A moment hierarchy for spins 1/2 on a 20-site fragment of the face-centred cubic lattice

All 20 sites have spin s = 1/2. H = Σ J Sᵢ·Sⱼ over 35 bonds:
J = 1 on 1–2, 1–5, 1–6, 2–5, 2–6, 3–4, 3–7, 3–8, 4–7, 4–8, 5–6, 6–10, 6–12, 7–8, 7–9, 7–11, 9–11, 9–15, 10–11, 10–12, 10–14, 11–15, 12–14, 13–14, 13–17, 13–18, 14–17, 14–18, 15–16, 15–19, 15–20, 16–19, 16–20, 17–18, 19–20
It has 1,048,576 states and 10,368 site symmetries. Enclose its ground-state energy E₀.

Bounds are rounded outwards (lower ones down, upper ones up). Gaps and percentages come from the printed bounds.

Luttinger–Tisza. As a matrix, J + diag(μ) ⪰ 0 for μ = 1 on {1…5,8,9,12,13,16…20}, 3 on {6,7,14,15} and 2 on {10,11}. Then H + ½Σ μSᵢ² is a sum of squares, and E₀ ≥ −½Σ μ s(s+1) = −½(14×1×0.75 + 4×3×0.75 + 2×2×0.75) ≥ −11.2500. With s² instead, unentangled states have ⟨H⟩ ≥ −3.7500.

Or split H into solvable pieces and their symmetry images, and add up the minima. S(A) sums the spins on the sites A:
  0.5 S(1,2,5,6)² ≥ 0; likewise S(3,4,7,8)², S(13,14,17,18)² and S(15,16,19,20)²
  0.5 S₁₀·S(6,11,14) ≥ −0.5×(1/2)×(3/2 + 1) = −0.625; likewise S₁₁·S(7,10,15)
  0.25 S(6,10,12)² ≥ 0.25×(1/2)×(3/2) = 0.1875; likewise S(7,9,11)², S(9,11,15)² and S(10,12,14)²
  0.5 S₉·S(7,15) ≥ −0.5×(1/2)×(1 + 1) = −0.5; likewise S₁₂·S(6,14)
Pairs in several pieces get their full J: 2×0.5 = 1 on 6–10, 6–12, 9–11, 10–11 (and pairs equivalent by symmetry). Subtract the squares' s(s+1) terms, 11×0.75 = 8.25. So E₀ ≥ −2×0.625 + 4×0.1875 − 2×0.5 − 8.25 = −9.75. Luttinger–Tisza's optimum would make 0.5 S₁₀·S(6,11,14) ≈ −1.12, below its minimum.

Singlets on 1–6, 2–5, 3–7, 4–8, 9–11, 10–12, 13–18, 14–17, 15–20, 16–19 give E₀ ≤ −10×0.75 = −7.5.

Matrix-product states of spin 0 keeping 10 and 21 multiplets (1 s) certify E₀ ≤ −7.91054 and −7.91054. From below, minimize ⟨H⟩ over moments that obey ⟨O†O⟩ ≥ 0 for O in a growing span of operators, and two commutator conditions that any ground state meets. Quadratics are Sᵢ·Sⱼ, Sᵢ×Sⱼ and the symmetric traceless tensors SᵢᵃSⱼᵇ. Gaps are relative to the best trial energy, −7.91054:
  the identity and the 20 spins, which is Luttinger–Tisza with the best μ (20 moments, <0.1 s): E₀ ≥ −11.2500, gap 42%
  + quadratics on the 35 bonds (97 moments, <0.1 s): E₀ ≥ −8.0819, gap 2.2%
  + quadratics on 67 pairs within distance 2 (220 moments, 0.1 s): E₀ ≥ −8.0129, gap 1.3%
  + quadratics on all 190 pairs (382 moments, 0.5 s): E₀ ≥ −7.9692, gap 0.74%
  + ⟨[H, Sᵢ·Sⱼ×Sₖ]⟩ = 0 (382 moments, 0.3 s): E₀ ≥ −7.9510, gap 0.51%
  + ⟨[O†, [H, O]]⟩ ≥ 0 (382 moments, 1 s): E₀ ≥ −7.9446, gap 0.43%
  + Sᵢ(Sⱼ·Sₖ) and Sᵢ·Sⱼ×Sₖ on connected sites (698 moments, 2 s): E₀ ≥ −7.91150, gap 0.012%
So −0.395575 ≤ E₀/20 ≤ −0.395527. Entanglement gains at least −3.75 + 7.91054 = 4.16054, and the enclosure's width, 0.00096, is 0.023% of that.

The quadratics gain 3.2808 in reaching −7.9692. That bound falls to −8.0215 (2% of the gain lost) without Sᵢ·Sⱼ, falls to −8.0160 (1% of the gain lost) without Sᵢ×Sⱼ and falls to −7.9888 (under 1% of the gain lost) without the tensors.

Uncertified mean ⟨Sᵢ·Sⱼ⟩ in the last relaxation (trial state in brackets), for 119 of the 190 pairs:
  distance 1: −0.250 (−0.250) on 12 pairs like 1–2, −0.196 (−0.196) on 12 pairs like 1–6, −0.154 (−0.154) on 4 pairs like 6–10, −0.312 (−0.311) on 4 pairs like 6–12, −0.056 (−0.058) on 2 pairs like 9–11, −0.584 (−0.583) on 10–11
  distance 2: 0.037 (0.037) on 12 pairs like 1–10
  distance 3: −0.043 (−0.042) on 12 pairs like 1–11
  distance 4: 0.036 (0.040) on 24 pairs like 1–7
  distance 5: −0.019 (−0.021) on 36 pairs like 1–3
The pieces' gap of 23% arises as the trial state's unrounded correlations give 0.5 S(1,2,5,6)² ≈ 0.16 against 0, 0.5 S₁₀·S(6,11,14) ≈ −0.45 against −0.625, 0.25 S(6,10,12)² ≈ 0.30 against 0.1875 and 0.5 S₉·S(7,15) ≈ −0.31 against −0.5.

With ⟨H⟩ at most the trial energy, quadratics and commutators certify that in any ground state ⟨Sᵢ·Sⱼ⟩, averaged over the 2 pairs like 9–11, is in [−0.317, 0.106], which leaves its sign open. Likewise S(S+1) ≤ 2.8, so the total spin is at most 1.